BC¹⁰⁺ at a bond length of 1.5, 3pσ state: a lower bound for an excited state, by cutting at its nodes

An electron moves around two fixed nuclei on the z axis: A, of charge 6, at z = −0.75, and B, of charge 5, at z = 0.75. Its distances are a from A and b from B. In atomic units, without the constant Coulomb energy between A and B,
  H = −∇²/2 + V, with V = −6/a − 5/b.
Use the prolate spheroidal coordinates λ = 2(a + b)/3 and μ = 2(a − b)/3, and let p = λ² − μ², so that λ ≥ 1, −1 ≤ μ ≤ 1 and V = 4μ/(3p) − 44λ/(3p). The eigenfunctions with angular momentum 0 about the axis can be taken to be a function of λ times a function of μ. E is the energy of the one with one node in λ and one node in μ, named here by its united-atom limit. Numerically, E ≈ −6.04727 (computed). The task is to prove E ≥ −6.05 without a basis set.

On functions of λ and μ, 1.125p(H + 6.05) acts as the sum of
  L = −(λ² − 1)∂²/∂λ² − 2λ∂/∂λ + 6.80625λ² − 16.5λ and
  M = −(1 − μ²)∂²/∂μ² + 2μ∂/∂μ + 1.5μ − 6.80625μ².
Let F be L's eigenvalue with one node, and G be M's with one node. If −6.05 is replaced by a higher energy, F + G falls, because p > 0, and it vanishes at E. So the claim is that F + G ≥ 0. Numerically F ≈ 1.59005 and G ≈ −1.58311, so the two lower bounds can afford to lose 0.00694 between them.

To bound an eigenvalue with n nodes, cut the range at any n points. Vanishing there is n conditions, so by the min–max principle the eigenvalue is at least the lowest of the pieces' own lowest eigenvalues, for functions that vanish at the cuts. Nothing is lost if the cuts are at the true nodes. By Barta's inequality, a piece's lowest eigenvalue is at least the infimum of w = Lφ/φ, or Mφ/φ, for any smooth φ that is positive inside it. Take φ to be exp(−S) times a factor that vanishes at the cuts, with separate coefficients in S on each piece. Each round works on one variable, and first tries moving its cuts, if any are free to move. If there are none, or that wins back too little of the loss, it adds a term instead. The terms to try are drawn at random from a short list, with some constants sized from the computed mean of λ on its outermost piece. They are judged by the total over the pieces, since moving the cuts can share out a gain. Optimized values are only computed. The losses come from the printed numbers, as does the final percentage, which is rounded up.

A hydrogen-like 3p orbital with this energy has its radial node at r ≈ 0.575. At that distance from the axis in the midplane, λ = √(1 + 16r²/9), so first cut at λ = 1.3.
On 1 ≤ λ ≤ 1.3, with φ = (1.3 − λ) exp(−αλ),
  w = −α²(λ² − 1) + (2α − 16.5)λ + 6.80625λ² − 2α(λ² − 1)/(1.3 − λ) + 2λ/(1.3 − λ).
The best choice is α ≈ 1.83, for which inf w ≈ 0.56.
On λ ≥ 1.3, with φ = (λ − 1.3) exp(−αλ),
  w = −α²(λ² − 1) + (2α − 16.5)λ + 6.80625λ² + 2α(λ² − 1)/(λ − 1.3) − 2λ/(λ − 1.3).
The best choice is α ≈ 2.15, for which inf w ≈ 1.67.

First cut μ at the node of the united atom's spherical harmonic, μ = 0.
On −1 ≤ μ ≤ 0, with φ = −μ exp(−αμ),
  w = 2α(1 − μ²)/μ + 2 − α²(1 − μ²) + (1.5 − 2α)μ − 6.80625μ².
The best choice is α ≈ 0.000, for which inf w ≈ −6.3.
On 0 ≤ μ ≤ 1, with φ = μ exp(−αμ),
  w = 2α(1 − μ²)/μ + 2 − α²(1 − μ²) + (1.5 − 2α)μ − 6.80625μ².
The best choice is α ≈ 0.000, for which inf w ≈ −3.3.

Round 1. The bounds lose 1.0 on F and 4.7 on G, so work on G. The lowest piece is −1 ≤ μ ≤ 0. A piece's level rises as it shrinks, so adjust the cut numerically, towards equal bounds. Rounded, the new cut is at μ = −0.3, and inf w on the pieces is −4.8 and −4.4.

Round 2. The bounds lose 1.0 on F and 3.2 on G, so work on G. An attempt to move the cut gains little. The piece whose bound is furthest below its own computed level is −0.3 ≤ μ ≤ 1, where the best S is about 0.33μ, for which w is 1.8, 2.0, 1.1, −0.2 and −3.2 at μ = −0.2, 0.1, 0.4, 0.6 and 0.9. Try another term in S:
  term | inf w on each piece
  ln(2 + μ) | −3.20, −1.48
  μ² | −3.05, −1.55
  μ⁴ | −3.33, −2.40
Keep μ², which has the highest total, so that S = αμ + βμ².

Round 3. The bounds lose 1.0 on F and 1.5 on G, so work on G. The lowest piece is −1 ≤ μ ≤ −0.3. A piece's level rises as it shrinks, so adjust the cut numerically, towards equal bounds. Rounded, the new cut is at μ = −0.52, and inf w on the pieces is −1.675 and −1.717.

Round 4. The bounds lose 1.0 on F and 0.13 on G, so work on F. The lowest piece is 1 ≤ λ ≤ 1.3. A piece's level rises as it shrinks, so adjust the cut numerically, towards equal bounds. Rounded, the new cut is at λ = 1.279, and inf w on the pieces is 1.29 and 1.29.

Round 5. The bounds lose 0.30 on F and 0.13 on G, so work on F. An attempt to move the cut gains little. The piece whose bound is furthest below its own computed level is λ ≥ 1.279, where the best S is about 2.17λ, for which w is 11.24, 1.74, 1.29, 5.39 and 30.29 at λ = 1.3, 1.6, 2, 3.3 and 5.6. Try another term in S:
  term | inf w on each piece
  ln(3 + λ) | 1.337, 1.531
  1/(3 + λ) | 1.338, 1.700
  ln(λ) | 1.339, 1.727
  λ³ | 1.332, 1.286
On the unbounded piece, λ² or λ³ would send w to −∞, so neither is ever used there, and the last entry in such a row is just the old bound.
Keep ln(λ), which has the highest total, so that S = αλ + β ln(λ).

Round 6. The bounds lose 0.25 on F and 0.13 on G, so work on F. The lowest piece is 1 ≤ λ ≤ 1.279. A piece's level rises as it shrinks, so adjust the cut numerically, towards equal bounds. Rounded, the new cut is at λ = 1.2734, and inf w on the pieces is 1.553 and 1.550.

Round 7. The bounds lose 0.040 on F and 0.13 on G, so work on G. An attempt to move the cut gains little. The piece whose bound is furthest below its own computed level is −0.52 ≤ μ ≤ 1, where the best S is about 0.042μ − 0.645μ², for which w is −1.44, −1.16, −1.19, −1.61 and −1.66 at μ = −0.4, −0.1, 0.2, 0.6 and 0.9. Try another term in S:
  term | inf w on each piece
  μ³ | −1.645, −1.588
  ln(2 − μ) | −1.646, −1.603
  1/(2 − μ) | −1.646, −1.613
Keep μ³, which has the highest total, so that S = αμ + βμ² + γμ³.

Round 8. The bounds lose 0.040 on F and 0.062 on G, so work on G. The lowest piece is −1 ≤ μ ≤ −0.52. A piece's level rises as it shrinks, so adjust the cut numerically, towards equal bounds. Rounded, the new cut is at μ = −0.526, and inf w on the pieces is −1.5853 and −1.5902.

Round 9. The bounds lose 0.040 on F and 0.0071 on G, so work on F. An attempt to move the cut gains little. The piece whose bound is furthest below its own computed level is λ ≥ 1.2734, where the best S is about 2.44691λ − 0.507 ln(λ), for which w is 1.656, 1.622, 1.553, 2.238 and 9.833 at λ = 1.3, 1.6, 2, 3.2 and 5.6. Try another term in S:
  term | inf w on each piece
  λ³ | 1.554, 1.550
  ln(1 + λ) | 1.555, 1.611
  1/(1 + λ) | 1.555, 1.582
Keep ln(1 + λ), which has the highest total, so that S = αλ + β ln(λ) + γ ln(1 + λ).

Round 10. The bounds lose 0.035 on F and 0.0071 on G, so work on F. The lowest piece is 1 ≤ λ ≤ 1.2734. A piece's level rises as it shrinks, so adjust the cut numerically, towards equal bounds. Rounded, the new cut is at λ = 1.27255, and inf w on the pieces is 1.58794 and 1.58794.

Round 11. The bounds lose 0.0021 on F and 0.0071 on G, so work on G. An attempt to move the cut gains little. The piece whose bound is furthest below its own computed level is −0.526 ≤ μ ≤ 1, where the best S is about 0.01778μ − 0.82474μ² + 0.143μ³, for which w is 0.3667, −1.5335, −1.5856, −1.5867 and −1.5891 at μ = −0.4, −0.1, 0.2, 0.6 and 0.9. Try another term in S:
  term | inf w on each piece
  ln(2 + μ) | −1.5853, −1.5878
  μ⁴ | −1.5853, −1.5892
  μ⁶ | −1.5853, −1.5902
  ln(2 − μ) | −1.5853, −1.5901
Keep ln(2 + μ), which has the highest total, so that S = αμ + βμ² + γμ³ + δ ln(2 + μ).

Round 12. The bounds lose 0.0021 on F and 0.0047 on G, so work on G. An attempt to move the cut gains little. The piece whose bound is furthest below its own computed level is −0.526 ≤ μ ≤ 1, where the best S is about 1.48212μ − 1.13401μ² + 0.194μ³ − 3 ln(2 + μ), for which w is −1.0748, −1.5853, −1.5734, −1.5865 and −1.5833 at μ = −0.4, −0.1, 0.2, 0.6 and 0.9. Try another term in S:
  term | inf w on each piece
  ln(1 + μ²) | −1.58520, −1.58429
  μ⁶ | −1.58521, −1.58367
  1/(2 + μ) | −1.58520, −1.58582
  1/(2 − μ) | −1.58519, −1.58393
Keep μ⁶, which has the highest total, so that S = αμ + βμ² + γμ³ + δ ln(2 + μ) + ημ⁶.

The bounds are now about 1.58794 and −1.58521, whose sum is safely positive. So it is enough to prove F ≥ 1.587 and G ≥ −1.587. On each piece, try subsets of the terms, and keep the fewest that leave room for rounding. Round their coefficients one at a time, optimizing the rest again. With these rounded coefficients, each piece's inequality is one for a polynomial on an interval, and is proved by Bernstein subdivision:
  1 ≤ λ ≤ 1.27255: φ = (1.27255 − λ) exp(−S) with S = 2.6617λ − 1.38 ln(1 + λ) gives w ≥ 1.587
  λ ≥ 1.27255: φ = (λ − 1.27255) exp(−S) with S = 2.6086λ − 0.089 ln(λ) − 1.1 ln(1 + λ) gives w ≥ 1.587
  −1 ≤ μ ≤ −0.526: φ = (−0.526 − μ) exp(−S) with S = −0.085μ − 0.885μ² − 0.145μ³ gives w ≥ −1.587
  −0.526 ≤ μ ≤ 1: φ = (0.526 + μ) exp(−S) with S = 2.483μ − 1.38μ² + 0.254μ³ − 5 ln(2 + μ) − 0.004μ⁶ gives w ≥ −1.587
Hence F + G ≥ 0, and E ≥ −6.05, which is within 0.046% of the computed E.